Two electrons on a 3-sphere, between two solvable couplings

Two electrons on the surface of a 3-sphere in ℝ⁴ have H = −½(∇₁² + ∇₂²) + V, with V = 15/r along the chord r, for unit radius. For a radius of 15 bohr the energy is E/225 hartree. E is the lowest level of symmetry ³D°, whose states are functions of r times (x₁y₂ − x₂y₁)(z₁ + z₂) + (x₁z₂ − x₂z₁)(y₁ + y₂).

Bounds are rounded outwards (lower ones down, upper ones up), and λ's fraction of the way between the solvable couplings is rounded down. Relative errors come from the printed numbers.

Write the state as f(r) times the free state with orbital momenta 1 and 2. On f, H = 11/2 + K + V, and means ⟨…⟩ have the weight r⁴(4 − r²)^(5/2) on [0, 2]. Here Krᵏ = ¼k(k + 10) rᵏ − k(k + 3) rᵏ⁻². With V = λ/r and ε = E − 11/2, f = Σcₖrᵏ needs k(k + 3)cₖ = λcₖ₋₁ + [¼(k − 2)(k + 8) − ε]cₖ₋₂, with c₀ = 1.

To end at degree 3 the series needs ε = 39/4, and then c₁ = (1/4)λ, c₂ = −39/40 + (1/40)λ², c₃ = −(109/720)λ + (1/720)λ³ and c₄ = 117/896 − (353/40320)λ² + (1/20160)λ⁴. The largest zero of c₄, λ² = 353/4 + √(82489/16), λ ≈ 12.65118, gives the nodeless ground state f ≈ 1 + 3.163r + 3.026r² + 0.8970r³.

To end at degree 4 the series needs ε = 14, and then c₁ = (1/4)λ, c₂ = −7/5 + (1/40)λ², c₃ = −(337/1440)λ + (1/720)λ³, c₄ = 2/5 − (125/8064)λ² + (1/20160)λ⁴ and c₅ = (8033/230400)λ − (863/1612800)λ³ + (1/806400)λ⁵. The largest zero of c₅, λ² = 863/4 + √(294921/16), λ ≈ 18.74878, gives likewise f ≈ 1 + 4.687r + 7.388r² + 4.766r³ + 1.080r⁴.

ε(λ) is concave, being a minimum of linear functions, and λ = 15 lies at least 0.38520 of the way from 12.65118 to 18.74878, so ε ≥ 39/4 + 0.38520 × 17/4 ≥ 11.387. The two exact states, used as trial states, give the tangents 39/4 + 2.34882 × 0.712671 ≤ 11.424 and 14 − 3.74878 × 0.683377 ≤ 11.439, whose slopes are their means of 1/r.

At λ = 15 itself, take ε = 11.29, the best from a scan, and stop at degree 4, working with exact coefficients and rounding only for display:
f ≈ 1 + 3.75r + 4.496r² + 1.9675r³ + 0.20460r⁴
(K + V − 11.29)f ≈ 0.03898r³ + 0.5545r⁴.
Both are positive, so Barta gives ε ≥ 11.29.
With 11.99 and degree 3:
f ≈ 1 + 3.75r + 4.426r² + 1.7633r³
(K + V − 11.99)f ≈ −0.06174r² − 3.950r³.
Their signs differ everywhere, so the mean energy is lower and ε ≤ 11.99.

⟨Krᵏ⟩ = 0 and ⟨r⟩ = μ = (8192/2079)/π ≈ 1.254254 give ⟨r²⟩ = 5/3, ⟨r³⟩ = (24/13)μ, ⟨r⁴⟩ = 10/3, ⟨r⁵⟩ = (256/65)μ, ⟨r⁶⟩ = 15/2, ⟨r⁷⟩ = (2048/221)μ and ⟨r⁸⟩ = 55/3. So Barta's unrounded f has ⟨f²⟩ ≈ 401.88, mean 11.29 + 0.11865411 and variance 0.0012234. The series ends at degree 5 with one change of sign at λ ≈ 14.73, where the second level is therefore at least 75/4, and it rises with λ, so Temple subtracts 0.0012234/(75/4 − 11.40865411).

Against the estimate ε ≈ 11.40849222 from 14 powers:
method | ε | relative error
chord | ≥ 11.387 | 0.19%
series of degree 4 | ≥ 11.29 | 1.0%
Temple | ≥ 11.4084874 | 4.2×10⁻⁵%
better tangent | ≤ 11.424 | 0.14%
series of degree 3 | ≤ 11.99 | 5.1%
mean of Barta's f | ≤ 11.40866 | 0.0015%
Hence 16.9084874 ≤ E ≤ 16.90866.